Handy–Bessis bounds for the potential x² − x on x > 0

A particle is held in x > 0 by a hard wall, where ψ = 0. It has H = p² + V, with V = x² − x and ħ = 2m = 1. Bound the lowest level, E₀.

Bounds, including derived ones, are rounded outwards (lower ones down, upper ones up). Widths and widening factors come from the printed numbers.

The lowest state has no node, so μₜ = ∫xᵗψ dx are the moments of a positive measure. For a test function h, (H − E)h = R with
  R = −h″ + (x² − x − E)h.
At E = E₀, ∫Rψ dx = −σh(0), where σ = |ψ′| at x = 0. Taking h = xᵗ gives
  μₜ₊₂ − μₜ₊₁ − Eμₜ − t(t − 1)μₜ₋₂ + σδₜ₀ = 0
With μ₀ = 1, in terms of E, μ₁ and μ₂,
  σ = E + μ₁ − μ₂
  μ₃ = Eμ₁ + μ₂
  μ₄ = 2 + Eμ₁ + μ₂ + Eμ₂
  μ₅ = 2 + 6μ₁ + Eμ₁ + E²μ₁ + μ₂ + 2Eμ₂

Their Hankel matrix must be positive, also when weighted by x. For instance,
  μ₁μ₃ − μ₂² = Eμ₁² + μ₁μ₂ − μ₂² ≥ 0
  μ₂μ₄ − μ₃² = 2μ₂ − E²μ₁² − Eμ₁μ₂ + Eμ₂² ≥ 0
Where that fails, some h has R > 0 and is not negative at a wall, which the integral above forbids at E₀. At E = 1.1,
  h = x⁴ − 30x² + 67x + 3
  h″ = 12x² − 60
  R = x⁶ − x⁵ − 31.1x⁴ + 97x³ − 43x² − 76.7x + 56.7
R is positive for x > 0, with minimum 2.8 at x ≈ 0.964. As h > 0 too, the local energy E + R/h exceeds E, and E₀ > 1.1 (Barta).
At E = 2.1,
  h = x⁶ + 1000x⁵ − 8400x⁴ + 21600x³ − 8000x² − 23800x + 200
  h″ = 30x⁴ + 20000x³ − 100800x² + 129600x − 16000
  R = x⁸ + 999x⁷ − 9402.1x⁶ + 27900x⁵ − 11990x⁴ − 81160x³ + 141600x² − 79820x + 15580
R is positive for x > 0, with minimum 110 at x ≈ 1.86. Here h(0) = 200, and h changes sign at x ≈ 0.00838 and 2.68. Kept only where h < 0, so that hR < 0, the test function is a trial state of energy below E, so E₀ < 2.1.
The table has the best bounds found as more moments are used, each with an exactly checked h. Diagonalization guides the search for E. The interval's width is relative to the first excitation energy, E₁ − E₀ ≈ 3.44.

moments up to | matrix size | E₀ | width | seconds
x² | 2 | ≥ −0.3 | — | 0.02
x⁴ | 3 | ≥ −0.3 | — | 0.03
x⁶ | 4 | ≥ 1.34 | — | 0.04
x⁸ | 5 | [1.61, 2.04] | 0.13 | 0.05
x¹⁰ | 6 | [1.73, 1.833] | 0.030 | 0.06
x¹² | 7 | [1.805, 1.832] | 0.0078 | 0.06
x¹⁴ | 8 | [1.8082, 1.8122] | 0.0012 | 0.07
x¹⁶ | 9 | [1.81043, 1.81096] | 1.5×10⁻⁴ | 0.08
x²⁰ | 11 | [1.810749, 1.810773] | 7.0×10⁻⁶ | 0.1
x²⁴ | 13 | [1.81076571, 1.81076618] | 1.4×10⁻⁷ | 0.2

With moments up to x¹⁰: leaving out the matrix weighted by x widens the interval to [0.6, 8.1], by a factor of 73. Any positive factor may multiply both the measure and the test function, which changes the recursion. With moments up to x¹⁰, and factors scaled to the diagonalized state's size:

factor | E₀ | width
exp(−0.5x) | [1.789, 1.87] | 0.024
exp(−x) | [1.797, 1.835] | 0.011
exp(−3x) | [1.790, 1.824] | 0.0099
exp(−0.2x²) | [1.8094, 1.817] | 0.0022
exp(−0.4x²) | [1.8102, 1.81087] | 1.9×10⁻⁴
exp(−x²) | ≤ 1.851 | —

With the factor exp(−0.4x²),
  R = −h″ + 1.6xh′ + (0.36x² − x + 0.8 − E)h
  0.36μₜ₊₂ − μₜ₊₁ + [0.8(2t + 1) − E]μₜ − t(t − 1)μₜ₋₂ + σδₜ₀ = 0
At E = 1.805,
  h = x⁶ + 2000x⁵ − 15000x⁴ + 24000x³ − 800x² + 290000x + 60
  h′ = 6x⁵ + 10000x⁴ − 60000x³ + 72000x² − 1600x + 290000
  h″ = 30x⁴ + 40000x³ − 180000x² + 144000x − 1600
  R = 0.36x⁸ + 719x⁷ − 7391.405x⁶ + 37630x⁵ − 105243x⁴ + 156280x³ − 111734.4x² + 28490x + 1539.7
R is positive for x > 0, with minimum 190 at x ≈ 0.891. Also h > 0, so E₀ > 1.805.
At E = 1.83,
  h = x⁴ − 6x² − 70x + 0.03
  h′ = 4x³ − 12x − 70
  h″ = 12x² − 12
  R = 0.36x⁶ − x⁵ + 3.21x⁴ − 19.2x³ + 44.9908x² − 39.93x + 11.9691
R is positive for x > 0, with minimum 0.065 at x ≈ 0.776. Here h(0) = 0.03, and h changes sign at x ≈ 4.29×10⁻⁴ and 4.60, so E₀ < 1.83.

moments up to | E₀ with this factor | width | seconds
x² | ≥ 0.1 | — | 0.02
x⁴ | ≥ 0.7 | — | 0.2
x⁶ | [1.70, 1.825] | 0.036 | 0.04
x⁸ | [1.8070, 1.8115] | 0.0013 | 0.05
x¹⁰ | [1.8102, 1.81087] | 1.9×10⁻⁴ | 0.05
x¹² | [1.810723, 1.810775] | 1.5×10⁻⁵ | 0.06
x¹⁴ | [1.8107618, 1.8107667] | 1.4×10⁻⁶ | 0.07
x¹⁶ | [1.81076544, 1.81076587] | 1.3×10⁻⁷ | 0.1

Together, these bounds put E₀ in [1.81076571, 1.81076587].

Let E* be the lowest level for V = x² − 0.5x. With test functions exp(−0.4x²) h,
  R = −h″ + 1.6xh′ + (0.36x² − 0.5x + 0.8 − E)h
  0.36μₜ₊₂ − 0.5μₜ₊₁ + [0.8(2t + 1) − E]μₜ − t(t − 1)μₜ₋₂ + σδₜ₀ = 0
  σ = −0.8 + E + 0.5μ₁ − 0.36μ₂
  μ₃ = (−120μ₁ + 50Eμ₁ + 25μ₂)/18
  μ₄ = (1800 − 3000μ₁ + 1250Eμ₁ − 2975μ₂ + 900Eμ₂)/324
At E = 2.34,
  h = x⁴ − 10x³ − 5x² + 240x + 1
  h′ = 4x³ − 30x² − 10x + 240
  h″ = 12x² − 60x − 10
  R = 0.36x⁶ − 4.1x⁵ + 8.06x⁴ + 56.3x³ − 139.94x² + 73.9x + 8.46
R is positive for x > 0, with minimum 0.50 at x ≈ 1.20. Also h > 0, so E* > 2.34.
At E = 2.44,
  h = x⁴ + 100x³ − 70x² − 1600x + 1
  h′ = 4x³ + 300x² − 140x − 1600
  h″ = 12x² + 600x − 140
  R = 0.36x⁶ + 35.5x⁵ − 70.44x⁴ − 225x³ + 679.16x² − 536.5x + 138.36
R is positive for x > 0, with minimum 4.2 at x ≈ 1.84. Here h(0) = 1, and h changes sign at x ≈ 6.25×10⁻⁴ and 4.27, so E* < 2.44.
Moments up to x¹⁶ put E* in [2.42141607, 2.42141622], and E* − E₀ in [0.61065020, 0.61065051].